Proving the ground-state spin of a six-site cluster with 11 bonds as a site energy varies

The six sites have one orbital each, and the 11 bonds are 1–2–3–4–5–6, 1–4, 1–6, 2–5, 2–6, 3–5 and 3–6. The Hamiltonian is H = −t Σ hᵢⱼ + U Σ nᵢ↑nᵢ↓, where hᵢⱼ = Σσ (c†ᵢσ cⱼσ + h.c.) hops along a bond. Here t = −1 and U = 8, so energies are in units of |t|.

Let H(λ) be this Hamiltonian with the energy of sites 1 and 4 lowered by λ. E(S) is the finite model's lowest energy with five electrons and total spin S. Which spin is lowest at each point of 0.5 ≤ λ ≤ 3?

Lower bounds are rounded down (after a tiny safety margin that can shift even round values), intervals where the spin is proved are rounded inwards, and those that contain a crossing outwards. Percentages come from the printed intervals.

Values on a grid prove nothing in between, but each E is a minimum of functions linear in λ, and so is concave. It therefore lies above the chord through any two lower bounds, between their points, and below the straight line ⟨H(λ)⟩ of any one trial state, whose slope is that state's occupation of the shifted sites, with a minus sign. The lower bounds below come from verified Cholesky factorizations (the numbers of multiplets are 210 for S = 1/2 and 84 for S = 3/2; 0.09 s in all), and the lines from the lowest state at each point, rounded upwards.

λ | E(1/2) ≥ | line above E(1/2) | E(3/2) ≥ | line above E(3/2) | other spins ≥
0.5 | −5.0336 | −4.0744 − 1.9181λ | −5.0915 | −4.1635 − 1.8557λ | −4.6375
1.5 | −6.9806 | −4.0232 − 1.9714λ | −6.9819 | −4.1053 − 1.9176λ | −6.5001
1.54 | −7.0595 | −4.0206 − 1.9732λ | −7.0586 | −4.1027 − 1.9193λ | −6.5756
3 | −9.9826 | −3.8912 − 2.0304λ | −9.8951 | −4.0115 − 1.9611λ | −9.3723

The lines above E(1/2) from λ = 1.54 and 3 meet at λ ≈ 2.262238, at a height of −8.4844. The nearest rival chord, under E(3/2), is at −8.4618 there and clears both ends too, so S = 1/2 on that whole interval. Between λ = 1.5 and 1.54, the chord under E(1/2) minus the line −4.1053 − 1.9176λ above E(3/2) goes from 0.0011 to −0.001096, which gives S = 3/2 from 1.5 up to 1.520. The points were chosen one at a time, each near the middle of a long stretch that was still open. Using every interval's chords and the lines from its two ends, they decide this much:

point added | proved | share of the range left open
0.5 and 3 | S = 3/2 on (0.5, 0.96); S = 1/2 on (2.2, 3) | 50%
1.5 | S = 3/2 on (0.5, 1.513); S = 1/2 on (1.555, 3) | 1.7%
1.54 | S = 3/2 on (0.5, 1.52); S = 1/2 on (1.527, 3) | 0.28%

The quartet and the doublet cross somewhere in 1.520 ≤ λ ≤ 1.527. At λ = 1.54 their lines' slopes are −1.9193 and −1.9732, so raising λ favours the doublet.